How small can W⁹⁺ be?

The tungsten ion W⁹⁺ has 65 electrons and a fixed nucleus, with H = Σᵢ(−½∇ᵢ² − 74/rᵢ) + W (continuum, nonrelativistic, atomic units), where W sums 1/rᵢⱼ over 2080 pairs. What do bounds on energies prove about ⟨Σrᵢ⟩, ⟨Σrᵢ²⟩ and ⟨Σ1/rᵢ²⟩ in an exact ground state, of energy E?

Bounds are rounded outwards (lower ones down, upper ones up), as are the two percentages that pin ⟨Σ1/rᵢ²⟩. The gap and percentages come from the printed numbers.

The Hartree–Fock determinant [Kr] 4d¹⁰ 4f¹⁴ 5s² 5p³ ⁴S° gives E ≤ −15265. So for an observable A and any number t, a lower bound L on H + tA gives, in the ground state, t⟨A⟩ ≥ L − E ≥ L + 15265. Smearing the 65 electrons to Gaussians of width s lowers their repulsion, and their difference from a screening charge (charges q shaped like exp(−r²/a²)) has a positive Coulomb energy. Dropping that square gives Onsager's inequality W ≥ Σᵢu(rᵢ) − D, with u(r) = maxₛ[Σq erf(r/√(a² + s²))/r − 1/(√(2π)s)] and D = ΣΣqq′/√(π(a² + a′²)). That leaves independent electrons, whose lowest levels we add up. At t = 0, (q, a) = (2.2, 0.022), (8.4, 0.071), (18.9, 0.19), (34.3, 0.51) gives D ≤ 5705.85 (the unrounded sum of self-energies near 87.8, 396, 750, 920 and cross terms near 281, 245, 167, 883, 631, 1344). At a few radii, with one term for each Gaussian and the smeared electron's self-energy last, adding the terms as rounded:

r | best s | u(r) | screened charge 74 − ru
0.01 | 0.014 | 91 + 130 + 112 + 76 − 28 = 381 | 70.2
0.03 | 0.019 | 63 + 122 + 111 + 76 − 21 = 351 | 63.5
0.1 | 0.039 | 22.0 + 77.2 + 100.9 + 74.7 − 10.2 = 264.6 | 47.5
0.3 | 0.092 | 7.3 + 28.0 + 60.2 + 67.1 − 4.3 = 158.3 | 26.5
1 | 0.32 | 2.20 + 8.40 + 18.90 + 33.65 − 1.25 = 61.90 | 12.1
3 | 1.3 | 0.73 + 2.80 + 6.29 + 11.41 − 0.31 = 20.92 | 11.2

Lower bounds on the filled levels of −½∇² − 74/r + u are 1s² −2373.10, 2s² −399.30, 2p⁶ −384.61, 3s² −97.02, 3p⁶ −89.92, 3d¹⁰ −76.32, 4s² −24.87, 4p⁶ −21.80, 4d¹⁰ −16.08, 4f¹⁴ −8.45, 5s² −8.42, 5p³ −7.40, so E ≥ −9847.90 − 5705.85 ≥ −15554. That gap, 289 or 1.9% of the upper bound's size, gets divided by t, so t can't be small, while a large t distorts the atom.

The virial theorem puts the kinetic energy at T ≤ 15554. Hardy's inequality gives ⟨Σ1/rᵢ²⟩ ≤ 8T ≤ 124432. Filling oscillator shells, 2 × 1.5 + 6 × 2.5 + 12 × 3.5 + 20 × 4.5 + 25 × 5.5 = 287.5, gives ⟨Σrᵢ²⟩ ≥ 287.5²/2T ≥ 2.6. Filling hydrogenic ones gives ⟨Σ1/rᵢ⟩ ≤ 2√((2/2 + 8/8 + 18/18 + 32/32 + 5/50)T) ≤ 506, so ⟨Σrᵢ⟩ ≥ 65²/506 ≥ 8.3. Adding tA to the one-electron potential, and refitting the screening, gives, around the best t:

A | t | L | ⟨A⟩
Σ1/rᵢ² | −0.02 | −16184 | ≤ 45950
Σ1/rᵢ² | −0.05 | −17416 | ≤ 43020
Σ1/rᵢ² | −0.1 | −21466 | ≤ 62010
Σ1/rᵢ² | 0.03 | −14787 | ≥ 15933
Σ1/rᵢ² | 0.07 | −13980 | ≥ 18357
Σ1/rᵢ² | 0.15 | −12794 | ≥ 16473
Σrᵢ | 70 | −14009 | ≥ 17.9
Σrᵢ | 150 | −12495 | ≥ 18.4
Σrᵢ | 300 | −10012 | ≥ 17.5
Σrᵢ² | 70 | −14796 | ≥ 6.7
Σrᵢ² | 150 | −14178 | ≥ 7.2
Σrᵢ² | 300 | −13267 | ≥ 6.6

With the term 150r², (q, a) = (1.5, 0.019), (4.8, 0.051), (11.9, 0.12), (46.7, 0.32) gives D ≤ 7088.53 and, per electron, the lower bounds 1s² −2337.55, 2s² −364.58, 2p⁶ −349.71, 3s² −62.20, 3p⁶ −55.16, 3d¹⁰ −41.75, 4s² 20.77, 4p⁶ 23.73, 4d¹⁰ 28.90, 4f¹⁴ 34.41, 5g⁵ 66.41, so H + tA ≥ −7088.67 − 7088.53 ≥ −14178. Hence ⟨Σrᵢ²⟩ ≥ (−14178 + 15265)/150 ≥ 7.2. Compared with t = 0, this filling has 5 more in 5g, with 2 fewer in 5s and 3 fewer in 5p.

With the term 150r, (q, a) = (1.8, 0.02), (6.7, 0.059), (15.5, 0.15), (40.7, 0.33) gives D ≤ 7294.82 and, per electron, the lower bounds 1s² −2322.26, 2s² −344.80, 2p⁶ −330.85, 3s² −34.45, 3p⁶ −28.02, 3d¹⁰ −16.13, 4s² 54.58, 4p⁶ 57.34, 4d¹⁰ 62.09, 4f¹⁴ 67.23, 5s² 99.86, 5p³ 101.10, so H + tA ≥ −5199.20 − 7294.82 ≥ −12495. Hence ⟨Σrᵢ⟩ ≥ (−12495 + 15265)/150 ≥ 18.4.

The term −0.05/r² lowers the effective l of s states to √(¼ − 0.1) − ½ = −0.11. Then (q, a) = (2, 0.018), (7.1, 0.06), (19.3, 0.17), (35.6, 0.5) gives D ≤ 5872.41 and, per electron, the lower bounds 1s² −3089.01, 2s² −467.89, 2p⁶ −398.52, 3s² −111.03, 3p⁶ −92.02, 3d¹⁰ −76.29, 4s² −28.10, 4p⁶ −22.07, 4d¹⁰ −15.87, 5s² −8.95, 4f¹⁴ −8.10, 5p³ −7.33, so H + tA ≥ −11542.61 − 5872.41 ≥ −17416. Hence ⟨Σ1/rᵢ²⟩ ≤ (−17416 + 15265)/(−0.05) ≤ 43020.

For comparison, per electron in the determinant's (not canonical) orbitals:

subshell | ⟨1/r²⟩ | ⟨r⟩ | ⟨r²⟩
1s | 10818 | 0.0205 | 0.000560
2s | 1203 | 0.0864 | 0.00875
2p | 402 | 0.0731 | 0.00647
3s | 270 | 0.219 | 0.0547
3p | 90.0 | 0.209 | 0.0506
3d | 52.1 | 0.184 | 0.0394
4s | 65.7 | 0.489 | 0.269
4p | 21.6 | 0.496 | 0.279
4d | 11.5 | 0.513 | 0.303
4f | 5.93 | 0.566 | 0.387
5s | 13.1 | 1.10 | 1.35
5p | 4.18 | 1.17 | 1.53
sum over all 65 | 28553 | 26.9 | 18.8

So ⟨Σ1/rᵢ²⟩, of which 1s supplies 76%, is pinned between 64% and 151% of the determinant's value. The bound on ⟨Σrᵢ⟩ reaches 68% (from T alone, 31%), and that on ⟨Σrᵢ²⟩, of which 4f supplies 29%, reaches 38% (from T alone, 14%). Neither gets an upper bound, since for t < 0 the energy is unbounded below.